Proving Temple's hypothesis for ¹Σ⁺, ³Σ⁺ and ³Π in two electrons on charges 3/2, 3/2 and 1/2 (line, R = 1.25 bohr)

Two electrons move in the continuum around fixed point charges: X(1), X(2) and X(3) lie on a line in that order, with spacing R, where R = 1.25. In atomic units Ĥ = h₁ + h₂ + 1/r₁₂, with h = −∇²/2 − (3/2)/r_X(1) − (3/2)/r_X(2) − (1/2)/r_X(3). Energies omit the Coulomb energy among the centres, (3/4)/1.25 + (9/4)/1.25 + (3/4)/2.5 = 2.7. The point group is C∞v, of whose rotations about the z axis only multiples of 45° are used to sort the states. In each of the sectors ¹Σ⁺ (totally symmetric), ³Σ⁺ and ³Π (transforming like x), the levels are E₀ ≤ E₁ ≤ …, with each multiplet counted once. How much repulsion must a bound on E₁ keep for Temple's inequality to bound E₀?

Bounds are rounded outwards (lower ones and ρ down, upper ones up). Gaps and widths come from the printed numbers, and the gaps are rounded up.

For a normalized ψ of K symmetrized correlated Gaussians, λ = ⟨Ĥ⟩ is an upper bound and r = (Ĥ − λ)ψ is the residual. If λ < ρ ≤ E₁, then (Ĥ − E₀)(Ĥ − ρ) ≥ 0, which gives Temple's E₀ ≥ λ − ‖r‖²/(ρ − λ). Even with half its kinetic energy, h is certified to stay above −4.1. So with T the electrons' kinetic energy and any s > 0, Ĥ + c ≥ (T + s)/2 for c = 8.2 + s/2. Dividing the product by Ĥ + c discounts the residual's short wavelengths, and gives the weighted bound E₀ ≥ λ − μ(ρ + c)/(ρ − λ) for a certified μ ≥ 2⟨r|(T + s)⁻¹|r⟩. Both norms are rounded up far enough to cover the rounding of λ.

The states of h below −0.297 are counted by the eigenvalues above 1 of its Birman–Schwinger kernel. Expanding that in 1518 Sturmians, with a bound on the rest, shows that eigenvalue number 31 is at most 0.952, so there are only 30: 10×σ + 6×π + 3×δ + φ. Gaussian orbitals |i⟩ approximate those, and 3×σ + 2×π more, marked °, allow for correlation. Bounds on their residuals prove h ≥ Σ eᵢ|i⟩⟨i| − 0.297(1 − P), where P projects on all 37. These are the main ones used below, with their radius about the centre of charge, their mean inverse distance from each kind of centre (which shows where they sit) and their e:

orbital | √⟨r²⟩ | ⟨1/r_X(1)⟩ | ⟨1/r_X(2)⟩ | ⟨1/r_X(3)⟩ | e
1σ | 1.01 | 1.22 | 1.42 | 0.61 | −2.8459
2σ | 1.47 | 1.16 | 1.01 | 0.71 | −1.8174
1π | 2.01 | 0.59 | 0.63 | 0.46 | −1.1972
3σ | 2.64 | 0.46 | 0.63 | 0.56 | −1.0563
4σ | 3.0 | 0.52 | 0.45 | 0.53 | −0.8008
5σ | 3.6 | 0.41 | 0.39 | 0.33 | −0.7079
2π | 3.2 | 0.39 | 0.39 | 0.39 | −0.6901
3π | 4.5 | 0.30 | 0.32 | 0.26 | −0.5806
6σ | 5.3 | 0.25 | 0.30 | 0.27 | −0.5256
4π | 5.3 | 0.23 | 0.23 | 0.23 | −0.3915
5π | 6.4 | 0.22 | 0.22 | 0.21 | −0.3847
7π° | 3.2 | 0.75 | 0.66 | 0.48 | −0.0856
12σ° | 3.1 | 1.02 | 0.95 | 0.49 | −0.0333
13σ° | 3.4 | 0.65 | 1.57 | 0.61 | 0.0745

Without repulsion a configuration has its bare energy, the sum of its e. A state with an electron outside P is only known to lie above −2.8459 − 0.297 = −3.1429, a ceiling on every bound from these orbitals. Bazley's projection restores part of the repulsion: by Cauchy–Schwarz, 1/r₁₂ is at least the operator that is (Q r₁₂ Q)⁻¹ on a set Q of configurations and 0 elsewhere, so that replacement lowers every level. A bound is set either by an eigenvalue of the matrix inside Q or by something left outside. Q starts from the lowest two configurations. Each later step adds the lowest one outside if that holds the bound down, and otherwise the one that gains most at that step. The first few give a certificate: with their bare energies D on a diagonal and a rounded matrix M ≥ Q r₁₂ Q, completing squares in D + M⁻¹ − x leaves as many negative ones as there are eigenvalues below x. That is done with the exact M⁻¹ and shown rounded, without terms under 0.0005, and rounding M and x can leave it a little below the table's row for the same configurations. The conclusions use each table's last row, and not these short certificates. Each table also shows how far below λ the two bounds on E₀ fall with that ρ, rounded up.

¹Σ⁺ has 13·14/2 (σ⊗σ) + 8·9/2 (π⊗π) + 3·4/2 (δ⊗δ) + 1·2/2 (φ⊗φ) = 134 configurations. With K = 256 (53 s), λ = −4.7668856, ‖r‖² = 0.0349, s = 2, c = 9.2 and μ = 1.90×10⁻⁶.

added to Q | its bare energy | ρ set by | ρ | ρ − λ | Temple gap | weighted gap
nothing |  | 1σ 2σ | −4.664 | 0.1028856 | 0.340 | 0.0000838
(1σ)² | −2.8459 − 2.8459 = −5.6918 | 1σ 2σ | −4.664 | 0.1028856 | 0.340 | 0.0000838
1σ 2σ | −2.8459 − 1.8174 = −4.6633 | Q's matrix | −3.910 | 0.8568856 | 0.0408 | 0.0000118
1σ 5σ | −2.8459 − 0.7079 = −3.5538 | 1σ 3σ | −3.903 | 0.8638856 | 0.0404 | 0.0000117
1σ 3σ | −2.8459 − 1.0563 = −3.9022 | Q's matrix | −3.901 | 0.8658856 | 0.0404 | 0.0000117
1σ 12σ° | −2.8459 − 0.0333 = −2.8792 | Q's matrix | −3.891 | 0.8758856 | 0.0399 | 0.0000116
1σ 4σ | −2.8459 − 0.8008 = −3.6467 | Q's matrix | −3.884 | 0.8828856 | 0.0396 | 0.0000115
all 134 |  | Q's matrix | −3.830 | 0.9368856 | 0.0373 | 0.0000109

Dropping the repulsion already gives ρ > λ. For the first three, with x = −3.902:

rows of M | rows of M⁻¹, to four decimals | diagonal of D + M⁻¹ − x
1.287  −0.002  0.028 | 0.7771  −0.0003  −0.0064 | −1.0127
−0.002  1.327  −0.311 | −0.0003  0.7701  0.0704 | 0.0088
0.028  −0.311  3.400 | −0.0064  0.0704  0.3006 | 0.6488

The quadratic form is about −1.013(v₁ + 0.006v₃)² + 0.649(v₃ + 0.109v₂)² + 0.0011v₂². Outside Q nothing is below 1σ 3σ at −3.9022, so E₁ ≥ −3.9022.

³Σ⁺ has 13·12/2 (σ⊗σ) + 8·7/2 (π⊗π) + 3·2/2 (δ⊗δ) = 109 configurations. With K = 256 (49 s), λ = −4.0810278, ‖r‖² = 0.0404, s = 2, c = 9.2 and μ = 3.30×10⁻⁶.

added to Q | its bare energy | ρ set by | ρ | ρ − λ | Temple gap | weighted gap
nothing |  | 1σ 3σ | −3.903 | 0.1780278 | 0.227 | 0.0000982
1σ 2σ | −2.8459 − 1.8174 = −4.6633 | 1σ 3σ | −3.903 | 0.1780278 | 0.227 | 0.0000982
1σ 3σ | −2.8459 − 1.0563 = −3.9022 | 1σ 4σ | −3.647 | 0.4340278 | 0.0931 | 0.0000423
1σ 4σ | −2.8459 − 0.8008 = −3.6467 | 1σ 5σ | −3.554 | 0.5270278 | 0.0767 | 0.0000354
1σ 5σ | −2.8459 − 0.7079 = −3.5538 | Q's matrix | −3.527 | 0.5540278 | 0.0730 | 0.0000338
1σ 6σ | −2.8459 − 0.5256 = −3.3715 | Q's matrix | −3.521 | 0.5600278 | 0.0722 | 0.0000335
1σ 13σ° | −2.8459 + 0.0745 = −2.7714 | Q's matrix | −3.517 | 0.5640278 | 0.0717 | 0.0000333
all 109 |  | Q's matrix | −3.501 | 0.5800278 | 0.0697 | 0.0000325

Dropping the repulsion already gives ρ > λ. For the first three, with x = −3.528:

rows of M | rows of M⁻¹, to four decimals | diagonal of D + M⁻¹ − x
1.902  −0.096  −0.217 | 0.5313  0.0204  0.0399 | −0.6040
−0.096  2.669  −0.087 | 0.0204  0.3758  0.0127 | 0.0016
−0.217  −0.087  2.934 | 0.0399  0.0127  0.3442 | 0.2255

The quadratic form is about −0.604(v₁ − 0.034v₂ − 0.066v₃)² + 0.228(v₃ + 0.061v₂)² + 0.0014v₂². Outside Q nothing is below 1σ 5σ at −3.5538, so E₁ ≥ −3.5538.

³Π has 13·8 (σ⊗π) + 8·3 (π⊗δ) + 3·1 (δ⊗φ) = 131 configurations. With K = 256 (76 s), λ = −3.546018, ‖r‖² = 0.0340, s = 2, c = 9.2 and μ = 9.95×10⁻⁶. This ψ also reaches ³Φ, which Bazley's bound puts above −3.1429.

added to Q | its bare energy | ρ set by | ρ | ρ − λ | Temple gap | weighted gap
nothing |  | 1σ 2π | −3.536 | 0.010018 | 3.40 | 0.005626
1σ 1π | −2.8459 − 1.1972 = −4.0431 | 1σ 2π | −3.536 | 0.010018 | 3.40 | 0.005626
1σ 2π | −2.8459 − 0.6901 = −3.5360 | 1σ 3π | −3.427 | 0.119018 | 0.286 | 0.000483
1σ 3π | −2.8459 − 0.5806 = −3.4265 | 1σ 4π | −3.238 | 0.308018 | 0.111 | 0.000193
1σ 4π | −2.8459 − 0.3915 = −3.2374 | 1σ 5π | −3.231 | 0.315018 | 0.108 | 0.000189
1σ 5π | −2.8459 − 0.3847 = −3.2306 | Q's matrix | −3.219 | 0.327018 | 0.104 | 0.000182
1σ 7π° | −2.8459 − 0.0856 = −2.9315 | Q's matrix | −3.216 | 0.330018 | 0.104 | 0.000181
all 131 |  | Q's matrix | −3.211 | 0.335018 | 0.102 | 0.000178

Dropping the repulsion already gives ρ > λ. For the first three, with x = −3.219:

rows of M | rows of M⁻¹, to four decimals | diagonal of D + M⁻¹ − x
2.20  −0.06  −0.53 | 0.4685  0.0077  0.0572 | −0.3556
−0.06  3.15  0.07 | 0.0077  0.3177  −0.0042 | 0.0007
−0.53  0.07  4.33 | 0.0572  −0.0042  0.2380 | 0.0305

The quadratic form is about −0.356(v₁ − 0.022v₂ − 0.161v₃)² + 0.0397(v₃ − 0.075v₂)² + 0.0006v₂². Outside Q nothing is below 1σ 4π at −3.2374, so E₁ ≥ −3.2374.

Below, E₀ is enclosed by λ and the smallest gap. Separate Ritz calculations bound E₁ from above. The width of E₀'s enclosure is given relative to the ionization energy (the ion's ground energy, from a separate trial function, less this level's upper bound: −2.846 + 4.766 = 1.920 for ¹Σ⁺, −2.846 + 4.081 = 1.235 for ³Σ⁺, −2.846 + 3.546 = 0.700 for ³Π).

sector | leading configurations of E₀ → E₁ (uncertified) | E₀ | width | E₁ | E₁ − E₀
¹Σ⁺ | (1σ)² (96%) → 1σ 2σ (87%) | [−4.7668965, −4.7668856] | 0.00057% | [−3.83, −3.786] | [0.936, 0.981]
³Σ⁺ | 1σ 2σ (98%) → 1σ 3σ (94%) | [−4.0810603, −4.0810278] | 0.0026% | [−3.501, −3.495] | [0.580, 0.587]
³Π | 1σ 1π (94%) → 1σ 2π (83%) | [−3.546196, −3.546018] | 0.025% | [−3.211, −3.203] | [0.335, 0.344]

The second Ritz value of ψ's Gaussians, −3.783 in ¹Σ⁺ and −3.189 in ³Π, is above E₁ and would be a false ρ. The lowest triplet is ³Σ⁺, as the same methods give ³Π ≥ −3.546196, ³Δ ≥ −3.1800 and at least −3.1429 in every other sector.